Density-matrix bounds for HBF⁻ as the orbital space grows

The model geometry is Cs, with these bond lengths in Å: B–F 1.39; B–H 1.32. Angle: H–B–F 102°. H(M) is the Coulomb Hamiltonian of 10 electrons in the 5 highest filled orbitals of restricted Hartree–Fock/cc-pVDZ and the first M − 5 of their MP2 natural virtual orbitals, with 3 inner orbitals (3 a′) kept full. This finite model is defined by its integrals in double precision, and its lower bounds say nothing about the continuum.

Orbitals (Cs labels; main atomic weights; outer means beyond the valence shells):
1 (a′): σ(B–F); F 2p 78%, B 2s 12%
2 (a′): F 2p
3 (a″): F 2pπ
4 (a′): σ(B–H); H 1s 45%, B 2s 23%, B 2p 16%
5 (a′): on B; B 2p 52%, B 2s 32%
6 (a″): B 2pπ
7 (a′), 8 (a′): partly outer
9 (a′), 10 (a′), 11 (a″): outer

E(M) is its lowest singlet eigenvalue, in millihartree (mEh) from the Hartree–Fock determinant Φ, at −124.6317 hartree. How tight are the lower bounds at M = 6, 7, 8, 9, 10 and 11, and does a bound for one space hold in the next?

Energy bounds are rounded outwards (lower ones down, upper ones up), and the tabulated MP2, CCSD and CCSD(T) energies towards E. The gaps and percentages that follow come from the printed numbers, and are rounded up where marked ≤.

⟨H⟩ is linear in the one- and two-electron density matrices (the moments), so its minimum under conditions that every state obeys is a lower bound, here certified in interval arithmetic. The minimizing moments are called the optimum. With annihilators a, occupations n = a†a and their total N, ⟨B†B⟩ ≥ 0 for any linear combination B of monomials aa (D), a†a† (Q) or a†a (G). For aaa (T1) or a†aa (T2), the three-electron terms cancel in ⟨B†B + BB†⟩ ≥ 0. The moments are spin-invariant, and obey the sum rules ⟨X(N − 10)⟩ = ⟨XS_z⟩ = 0 for X = 1 or a†a.

The MP2 occupations of orbitals 6 to 11 are 0.025, 0.021, 0.018, 0.012, 0.010, 0.0090. Full CI gives the trial states Ψ, which are numerically exact.
M | determinants | totally symmetric singlet functions | distinct moments | E ≤
6 | C(6,5)² = 36 | 13 | 204 | −10.9551
7 | C(7,5)² = 441 | 106 | 365 | −37.5116
8 | C(8,5)² = 3,136 | 616 | 616 | −70.2366
9 | C(9,5)² = 15,876 | 2,744 | 990 | −87.111
10 | C(10,5)² = 63,504 | 9,996 | 1,526 | −104.76
11 | C(11,5)² = 213,444 | 30,744 | 2,041 | −129.65

Lower bounds, each with its gap over the correlation energy −E(M) and its seconds (– was not run):
M | DQ | DQG | DQG+T1 | DQG+T1+T2
6 | −10.9552 (≤ 0.00092%, 0.03) | −10.9552 (≤ 0.00092%, 0.06) | −10.9552 (≤ 0.00092%, 0.1) | −10.9552 (≤ 0.00092%, 0.4)
7 | −111.3 (197%, 0.07) | −38.664 (3.1%, 0.1) | −38.047 (1.4%, 0.3) | −37.5315 (0.053%, 1.9)
8 | −370 (427%, 0.1) | −74.86 (6.6%, 0.3) | −73.28 (4.3%, 0.7) | −70.3780 (0.20%, 4.7)
9 | −520 (497%, 0.4) | −96.17 (10%, 0.7) | −91.42 (4.9%, 1.5) | −87.324 (0.24%, 16)
10 | −872 (732%, 1.1) | −118.90 (13%, 1.8) | −110.11 (5.1%, 4.8) | –
11 | −1417 (993%, 2.8) | −146.08 (13%, 4.7) | −136.65 (5.4%, 9.0) | –
At M = 6 there are only two holes, for which Q is exact.

At M = 7 (moments are uncertified), the DQG optimum violates T2, for example on orbitals 3 [F 2pπ] and 6 [B 2pπ]. For B = a†₆↓a₆↑a₃↑ (braces are anticommutators), {B†, B} = n₃↑n₆↑(1−n₆↓) + (1−n₃↑)(1−n₆↑)n₆↓ = n₆↓ + n₃↑n₆↑ − n₃↑n₆↓ − n₆↑n₆↓ has the mean 0.00010 in Ψ, but −0.00013 in that optimum. Alone, this inequality gives E ≥ −38.660, closing 0.3% of the gap.

At M = 8, the DQG optimum violates T1, for example on orbitals 2 [F 2p], 3 [F 2pπ], 5 [on B], 6 [B 2pπ] and 7, 8 [partly outer]. Take B₁ = a₅↑a₃↑a₂↑, B₂ = a₈↑a₆↑a₅↑ and B₃ = a₇↑a₆↑a₅↑.
rounded mean of | Ψ | DQG
{B₁†, B₁} = n₂↑n₃↑n₅↑ + (1−n₂↑)(1−n₃↑)(1−n₅↑) = 1 − n₂↑ − n₃↑ − n₅↑ + n₂↑n₃↑ + n₂↑n₅↑ + n₃↑n₅↑ | 0.98305 | 0.98208
{B₂†, B₂} = n₅↑n₆↑n₈↑ + (1−n₅↑)(1−n₆↑)(1−n₈↑) | 0.00216 | 0.00200
{B₃†, B₃} = n₅↑n₆↑n₇↑ + (1−n₅↑)(1−n₆↑)(1−n₇↑) | 0.00169 | 0.00076
{B₁†, B₂} = [n₅↑ + (1−n₅↑)]a†₂↑a†₃↑a₈↑a₆↑ = a†₂↑a†₃↑a₈↑a₆↑ | 0.01989 | 0.01803
{B₁†, B₃} = [n₅↑ + (1−n₅↑)]a†₂↑a†₃↑a₇↑a₆↑ = a†₂↑a†₃↑a₇↑a₆↑ | −0.01719 | −0.01456
{B₂†, B₃} = [n₅↑n₆↑ − (1−n₅↑)(1−n₆↑)]a†₈↑a₇↑ = −(1 − n₅↑ − n₆↑)a†₈↑a₇↑ | 0.00090 | 0.00101
For B = B₁ − 17B₂ + 26B₃, the last column gives ⟨B†B + BB†⟩ = 0.98208 + 289×0.00200 + 676×0.00076 − 34×0.01803 − 52×0.01456 − 884×0.00101 = −0.18914, against 0.38399 in Ψ. Alone, this 3×3 block gains next to nothing.

At M = 8, the DQG optimum violates T2, for example on orbitals 2 [F 2p], 3 [F 2pπ], 5 [on B], 6 [B 2pπ] and 7, 8 [partly outer]. Take B₁ = a†₂↓a₈↑a₃↑, B₂ = a†₅↓a₈↑a₃↑, B₃ = a†₇↓a₈↑a₆↑ and B₄ = a†₈↓a₈↑a₆↑.
rounded mean of | Ψ | DQG
{B₁†, B₁} = (1−n₂↓)n₃↑n₈↑ + n₂↓(1−n₃↑)(1−n₈↑) = n₂↓ − n₂↓n₃↑ − n₂↓n₈↑ + n₃↑n₈↑ | 0.00832 | 0.00922
{B₂†, B₂} = n₃↑(1−n₅↓)n₈↑ + (1−n₃↑)n₅↓(1−n₈↑) | 0.00870 | 0.00875
{B₃†, B₃} = n₆↑(1−n₇↓)n₈↑ + (1−n₆↑)n₇↓(1−n₈↑) | 0.00671 | 0.00570
{B₄†, B₄} = n₆↑n₈↑(1−n₈↓) + (1−n₆↑)(1−n₈↑)n₈↓ | 0.00446 | 0.00296
{B₁†, B₂} = −[n₃↑n₈↑ − (1−n₃↑)(1−n₈↑)]a†₅↓a₂↓ = (1 − n₃↑ − n₈↑)a†₅↓a₂↓ | −0.00003 | 0.00034
{B₁†, B₃} = [n₈↑ + (1−n₈↑)]a†₃↑a†₇↓a₆↑a₂↓ = a†₃↑a†₇↓a₆↑a₂↓ | 0.00330 | 0.00335
{B₁†, B₄} = [n₈↑ + (1−n₈↑)]a†₃↑a†₈↓a₆↑a₂↓ = a†₃↑a†₈↓a₆↑a₂↓ | −0.00396 | −0.00398
{B₂†, B₃} = [n₈↑ + (1−n₈↑)]a†₃↑a†₇↓a₆↑a₅↓ = a†₃↑a†₇↓a₆↑a₅↓ | 0.00201 | 0.00237
{B₂†, B₄} = [n₈↑ + (1−n₈↑)]a†₃↑a†₈↓a₆↑a₅↓ = a†₃↑a†₈↓a₆↑a₅↓ | −0.00106 | −0.00105
{B₃†, B₄} = −[n₆↑n₈↑ − (1−n₆↑)(1−n₈↑)]a†₈↓a₇↓ = (1 − n₆↑ − n₈↑)a†₈↓a₇↓ | 0.00041 | 0.00104
For B = 2B₁ + B₂ − 2B₃ + 3B₄, the last column gives ⟨B†B + BB†⟩ = 4×0.00922 + 0.00875 + 4×0.00570 + 9×0.00296 + 4×0.00034 − 8×0.00335 − 12×0.00398 − 4×0.00237 − 6×0.00105 − 12×0.00104 = −0.00639, against 0.01560 in Ψ. Alone, this 4×4 block gives E ≥ −74.84, closing 0.4% of the gap.

At M = 9, the DQG optimum violates T1, for example on orbitals 1 [σ(B–F)], 4 [σ(B–H)], 6 [B 2pπ] and 8 [partly outer]. Take B₁ = a₈↑a₆↑a₁↑ and B₂ = a₈↑a₆↑a₄↑.
rounded mean of | Ψ | DQG
{B₁†, B₁} = n₁↑n₆↑n₈↑ + (1−n₁↑)(1−n₆↑)(1−n₈↑) = 1 − n₁↑ − n₆↑ − n₈↑ + n₁↑n₆↑ + n₁↑n₈↑ + n₆↑n₈↑ | 0.0044 | 0.0038
{B₂†, B₂} = n₄↑n₆↑n₈↑ + (1−n₄↑)(1−n₆↑)(1−n₈↑) | 0.0025 | 0.0005
{B₁†, B₂} = [n₆↑n₈↑ − (1−n₆↑)(1−n₈↑)]a†₁↑a₄↑ = −(1 − n₆↑ − n₈↑)a†₁↑a₄↑ | −0.0008 | −0.0021
In the last column the cross term's size exceeds the Cauchy–Schwarz limit √(0.0038×0.0005) = 0.0014. For B = B₁ + 2B₂, ⟨B†B + BB†⟩ = 0.0038 + 4×0.0005 − 4×0.0021 = −0.0026, against 0.0112 in Ψ. Alone, this 2×2 block gains next to nothing.

The best bounds enclose the fall in E at each step. The last two columns name the first trial state that lies below the smaller space's lower bound.
step | at least | at most | undercuts DQG | undercuts DQ
6 → 7 | −10.9552 − (−37.5116) = 26.5564 | −10.9551 − (−37.5315) = 26.5764 | M = 7 | M = 7
7 → 8 | −37.5315 − (−70.2366) = 32.7051 | −37.5116 − (−70.3780) = 32.8664 | M = 8 | M = 11
8 → 9 | −70.3780 − (−87.111) = 16.733 | −70.2366 − (−87.324) = 17.0874 | M = 9 | none here
9 → 10 | −87.324 − (−104.76) = 17.436 | −87.111 − (−110.11) = 22.999 | M = 10 | none here
10 → 11 | −110.11 − (−129.65) = 19.54 | −104.76 − (−136.65) = 31.89 | M = 11 | none here
So a bound does not carry over: the best one for M = 6, 7, 8, 9 or 10 is provably false in the next space.

Floating-point approximations, and the side of E(M) on which the bounds put them:
M | MP2 | CCSD | CCSD(T)
6 | −8.4 above | −10.9551 undecided | −10.9551 undecided
7 | −32.1 above | −36.53 above | −37.401 above
8 | −66.8 above | −68.26 above | −70.332 undecided
9 | −80.9 above | −85.29 above | −87.111 undecided
10 | −95.2 above | −102.97 above | −104.66 above
11 | −113.4 above | −128.05 above | −129.33 above
With all 25 virtual orbitals, MP2 gives −221.7.